Two strictly correlated electrons in a triple dot

In the continuous plane, the density ρ is a sum of normalized Gaussians ∝ exp(−a|r − R|²) with centres R on the z axis: weight 1 with a = 1 at z = 0, weight 0.25 with a = 2 at z = 3 and weight 0.75 with a = 1 at z = 5. At distance d the two electrons repel with 1/d. V is the least mean repulsion of any plan, a joint distribution of their positions with density ρ.

Bounds on V are rounded outwards (lower ones down, upper ones up). Percentages come from the printed numbers.

Let s be the distance from the z axis. Each electron has ⟨z⟩ = 2.25, a variance of 5.906 in z, and ⟨s²⟩ = 0.4688. The mean d² is at most about 4(5.906 + 0.4688), which would need a fixed centre of mass. As 1/d is falling and convex in d², V ≥ 0.1980, which misses by 7.4% of V (in percentages, the best upper bound below stands for V). Independent electrons would repel by 0.691 (uncertified).

Putting them on opposite sides of the axis keeps ρ and maximizes d² = (z − z′)² + (s + s′)², which leaves a transport problem in the half-plane of (z, s). On a mesh, a plan that pairs cells gives an upper bound. A bilinear Kantorovich potential with u(r) + u(r′) ≤ 1/d everywhere gives V ≥ ∫ρu. Both allow for the curvature of 1/d, at most 2/d³, inside the cells, and for the density beyond the mesh.
cells | V ≥ | V ≤ | gap/V | time
18×6 | 0.2044 | 0.2155 | 5.2% | 0.2 s
30×10 | 0.21173 | 0.21441 | 1.3% | 0.3 s
48×16 | 0.21331 | 0.21405 | 0.35% | 3 s
72×24 | 0.21364 | 0.21395 | 0.14% | 38 s
108×36 | 0.213754 | 0.213898 | 0.067% | 480 s

Moving the dots, with their shapes fixed (72×24 cells):
centres | V ≥ | V ≤
0, 0.75, 1.25 | 0.5035 | 0.5053
0, 1.5, 2.5 | 0.3681 | 0.3691
0, 4.5, 7.5 | 0.1473 | 0.1476

The rest is uncertified, from the finest mesh. For an electron at a given z, the table has the density per unit length, the mean number to its left, its partner's mean position and distance, u on and off the axis, and half the Hartree potential on the axis, which an independent partner would give. Only the potentials' slopes are comparable.
z | per length | number to the left | partner's z | distance | u, s = 0 | u, s = 0.5 | ½v_H
−1 | 0.21 | 0.08 | 2.9 | 4.0 | 0.089 | 0.086 | 0.67
0 | 0.56 | 0.50 | 4.7 | 4.9 | 0.138 | 0.135 | 1.00
1 | 0.21 | 0.92 | 5.7 | 5.0 | 0.176 | 0.174 | 0.73
2 | 0.04 | 1.00 | 2.8 | 4.6 | 0.214 | 0.207 | 0.55
3 | 0.21 | 1.13 | −0.8 | 4.0 | 0.161 | 0.155 | 0.69
4 | 0.18 | 1.30 | −0.3 | 4.6 | 0.106 | 0.103 | 0.70
5 | 0.42 | 1.62 | 0.2 | 5.0 | 0.062 | 0.060 | 0.83
6 | 0.16 | 1.94 | 1.0 | 5.1 | 0.024 | 0.022 | 0.55

The plan has a correlation coefficient of −0.74 along the axis and −0.91 across it. Its mean d² is 22.38, against the limit of 25.5, and d has mean 4.714 and spread 0.40. With 0.98 electrons below z = 1.5, both lie on one side of it with probability 0.02; the least possible is 0.02, and independence gives 0.50.